Stability against breakup of charges (−1, −1, −1, +4, −1) of masses (3, 3, 2, 1.5, 1) in a plane

Five point charges move in a continuous plane, with H = Σ pᵢ²/2mᵢ + Σᵢ<ⱼ qᵢqⱼ/rᵢⱼ and ħ = 1. Particles 1 to 5 have charges −1, −1, −1, +4, −1 and masses 3, 3, 2, 1.5, 1. E is the bottom of the spectrum, at zero total momentum, with identical particles symmetric in space. Labels such as 14 name groups of particles. Is there a bound state, and by how much?

All bounds are rounded outwards (lower ones down, upper ones up). Percentages come from the printed numbers and, except the first trial function's, are rounded down.

By the HVZ theorem the continuum starts at the lowest breakup into two fragments. A trial energy proves binding only against lower bounds on those. A fragment with no attraction counts as 0, and a pair with attraction −g/r and ν = 1/mᵢ + 1/mⱼ has −2g²/ν. Triples are bounded below by a verified local energy (Barta) or by their pairs, and quadruples by a splitting into triples. Upper bounds come from Gaussians or from their own breakups. Rounded outwards:
14, 24: g = 4, ν = 1, energy −32
34: g = 4, ν = 7/6, energy [−27.429, −27.428]
45: g = 4, ν = 5/3, energy −19.2
124: [−59.208, −59.045], at least 84% below its pair 14
134, 234: [−54.320, −54.162], at least 69% below its pair 14
145, 245: [−46.296, −46.152], at least 44% below its pair 14
345: [−41.682, −41.548], at least 51% below its pair 34
1234: [−76.269, −73.748]
1245: [−68.860, −67.243]
1345, 2345: [−64.068, −62.576]

The breakups, up to symmetry, are:
fragments | their charges | energy
1234 + 5 | +1, −1 | [−76.269, −73.748]
1245 + 3 | +1, −1 | [−68.860, −67.243]
1345 + 2 | +1, −1 | [−64.068, −62.576]
124 + 35 | +2, −2 | [−59.208, −59.045]
134 + 25 | +2, −2 | [−54.320, −54.162]
145 + 23 | +2, −2 | [−46.296, −46.152]
345 + 12 | +2, −2 | [−41.682, −41.548]
135 + 24 | −3, +3 | −32
125 + 34 | −3, +3 | [−27.429, −27.428]
123 + 45 | −3, +3 | −19.2
1235 + 4 | −4, +4 | 0
The lowest is 1234 + 5. If the lowest breakup has oppositely charged fragments, their 1/r tail binds them. Here every breakup is of that type. So the system is bound whatever a trial function gives.

A first trial function is exp(−Σ aᵢⱼrᵢⱼ²), with a₁₄ = a₂₄ = 18, a₃₄ = 9.9, a₄₅ = 0.90 and the rest zero. Its kinetic energy is Σaν ≈ (2 × 18 × 1 + 9.9 × 7/6 + 0.90 × 5/3) ≈ 49.1. Each ⟨1/r⟩ is √(2π/Ω), where Ω is the pair's resistance in a network of conductances aᵢⱼ: Ω₁₂ = 0.1111, Ω₁₃ = Ω₂₃ = 0.1566, Ω₁₄ = Ω₂₄ = 0.05556, Ω₁₅ = Ω₂₅ = 1.167, Ω₃₄ = 0.1010, Ω₃₅ = 1.212, Ω₄₅ = 1.111. The potential energy is 7.520 + 2 × 6.334 − 8 × 10.63 + 2 × 2.320 − 4 × 7.887 + 2.277 − 4 × 2.378 ≈ −99.0. The total, about −49.9, is 35% short of −76.269.

Sums of such Gaussians, symmetrized and with every aᵢⱼ locally optimized as a random search adds terms, under a growing cap on their widths, give in ball arithmetic the upper bounds U. Margins are relative, and rounded down.
Gaussians | U | margin below −76.269 | below −73.748 (no proof) | seconds
1 | −61.1 | −19.9% | −17.2% | 0.04
4 | −72.8 | −4.55% | −1.29% | 0.2
12 | −75.9 | −0.484% | 2.91% | 1.1
35 | −76.879 | 0.799% | 4.24% | 2.7
100 | −77.086 | 1.07% | 4.52% | 8.1
300 | −77.117 | 1.11% | 4.56% | 46

U first passes −76.269 with 35 Gaussians. The system is bound, by at least 0.848. A separate splitting of H into triples gives E ≥ −82.20, so the binding energy is at most 8.46.

In the last trial state (⟨1/r⟩ is rounded so as to raise the energy, and ⟨r⟩ is uncertified):
pairs | qᵢqⱼ | ⟨1/r⟩ | ⟨r⟩ | ⟨r⟩ of the pair alone
12 | +1 | 9.8160 | 0.169 | –
13, 23 | +1 | 8.3297 | 0.202 | –
14, 24 | −4 | 15.296 | 0.132 | 0.125
15, 25 | +1 | 4.8115 | 0.384 | –
34 | −4 | 12.128 | 0.169 | 0.146
35 | +1 | 4.3949 | 0.406 | –
45 | −4 | 5.9600 | 0.366 | 0.208